25 particles with the Yukawa repulsion exp(−5r)/r in a periodic 3D cell

25 identical classical particles lie in a periodic cell of volume 25, which is the primitive cell of an fcc lattice. They and their images interact by v(r) = exp(−5r)/r. Enclose e₀, the least value of the energy per particle e.

Bounds are rounded outwards (lower ones down, upper ones up). Gaps come from the printed bounds.

The edges are 3.282, 3.282, 3.282, and the wave exp(2πik·x) with indices (n₁ n₂ n₃) has k² = q/21.544, where q = 3n₁² + 3n₂² + 3n₃² − 2n₁n₂ − 2n₁n₃ − 2n₂n₃. Take Ewald's split v = s + w with s = ∫ exp(−τr²) exp(−6.25/τ) dτ/√(πτ) over τ > π, and let a hat denote the Fourier transform. Then e = b + ½ Σ s(r) + ½ Σ m ŵ(k). The first sum is over a particle's partners and images, averaged over particles, and the second over k ≠ 0, with m = |Σ exp(2πik·x)|²/625. The constant is b = [ŵ(0) − w(0)]/2 = 0.012788. Both sums are nonnegative, so e₀ ≥ 0.01278.

A Bravais lattice fits if its reciprocal basis has integer indices with determinant ±25. The best found are:
basis | q | first three r (partners) | ½ Σ s | ½ Σ m ŵ | e, at most
(1 3 2) (1 0 3) (3 2 0) | 20, 24, 27 | 1 (2), 1.042 (2), 1.122 (2) | 0.00646 | 0.00317 | 0.02242
(1 2 3) (2 −1 1) (2 4 1) | 20, 20, 35 | 0.928 (2), 1.137 (8), 1.468 (4) | 0.007775 | 0.003591 | 0.02416
(2 −1 0) (1 0 3) (3 3 2) | 19, 24, 24 | 0.974 (4), 1.098 (2), 1.28 (2) | 0.00794 | 0.00362 | 0.02435
(3 2 2) (1 0 3) (0 3 2) | 19, 24, 27 | 0.919 (2), 1.025 (2), 1.167 (2) | 0.00831 | 0.00360 | 0.02470
The best of 304 numerical descents is lower by 0.00092. A particle's nearest partners average 0.080 at 0.95, 0.96 at 1.02–1.03, 3.44 at 1.05–1.09, 1.12 at 1.10–1.11, 1.12 at 1.12 and 0.72 at 1.14–1.15, and its verified energy gives e₀ ≤ 0.02150.

Following Delsarte and Yudin, move a function g(x) = Σ g_k cos(2πk·x)/25 from the first sum to the second. Both stay nonnegative if g lies below s summed over images and g_k ≥ −ŵ(k), and the bound rises by [g₀ − g(0)]/2. Linear programs find g, and Taylor bounds on boxes prove the inequality. Gaps are relative to the 0.00871 between b and the upper bound. Unused waves have g_k = 0, so their ½ Σ m ŵ is dropped, which is listed for the best trial on the same scale. The relaxed (dual) optimum can give an unused wave an impossible m ≤ −0.002, and the first with k² < 5.5 is named.
q up to | waves | lower bound | gap | dropped | violated | seconds
4 | 14 | 0.01374 | 89% | 33% | m(2 1 1) = −0.25 | 0.1
12 | 58 | 0.01663 | 56% | 32% | m(2 2 0) = −0.60 | 0.2
24 | 136 | 0.01761 | 45% | 18% | m(4 3 1) = −0.18 | 0.2
52 | 410 | 0.02039 | 13% | under 0.1% | m(5 4 3) = −0.052 | 0.5
76 | 724 | 0.02042 | 12% | under 0.1% | m(6 4 2) = −0.014 | 3.6
104 | 1138 | 0.02043 | 12% | under 0.1% | m(7 5 3) = −0.033 | 4.5
So 0.02043 ≤ e₀ ≤ 0.02150.

Some waves of the best certificate, with m averaged over those related by symmetry (uncertified; 0 means zero within the solvers' tolerance):
indices | number | q | k | ŵ | ŵ + g_k | m, relaxed | m, trial
(1 1 1) | 8 | 3 | 0.373 | 0.0364 | 0.0521 | 0 | 3×10⁻⁵
(1 1 0) | 6 | 4 | 0.431 | 0.0297 | 0.0425 | 0 | 8×10⁻⁵
(2 1 1) | 12 | 8 | 0.609 | 0.0135 | 0.0186 | 0 | 0.0002
(2 2 1) | 24 | 11 | 0.715 | 0.00765 | 0.00958 | 0 | 8×10⁻⁵
(2 2 2) | 8 | 12 | 0.746 | 0.00636 | 0.00759 | 0 | 0.0024
(2 2 0) | 6 | 16 | 0.862 | 0.00307 | 0.00278 | 0 | 0.00040
(3 2 2) | 24 | 19 | 0.939 | 0.00180 | 0.00109 | 0 | 0.0031
(3 2 1) | 24 | 20 | 0.963 | 0.00151 | 0.00078 | 0 | 0.010
(3 3 2) | 24 | 24 | 1.055 | 0.000753 | 0 | 0.060 | 0.11
(3 3 1) | 24 | 27 | 1.119 | 0.000450 | 0 | 0.20 | 0.13
(3 3 3) | 8 | 27 | 1.119 | 0.000450 | 0 | 0.37 | 0.34
(4 2 2) | 12 | 32 | 1.219 | 0.000193 | 0 | 0.19 | 0.079
(4 3 2) | 48 | 35 | 1.275 | 0.000117 | 0 | 0.017 | 0.020
(3 3 0) | 6 | 36 | 1.293 | 9.92×10⁻⁵ | 0 | 0.10 | 0.12
(4 3 3) | 24 | 36 | 1.293 | 9.92×10⁻⁵ | 0 | 0.058 | 0.032
Over all waves, and from unrounded values, the trial's ½ Σ (ŵ + g_k) m is 42% of the gap, with 9% from (3 2 1), and its pairs' s − g is the rest.

The infinite fcc crystal has e = 0.02063. That lies within the enclosure, so no frustration is proved.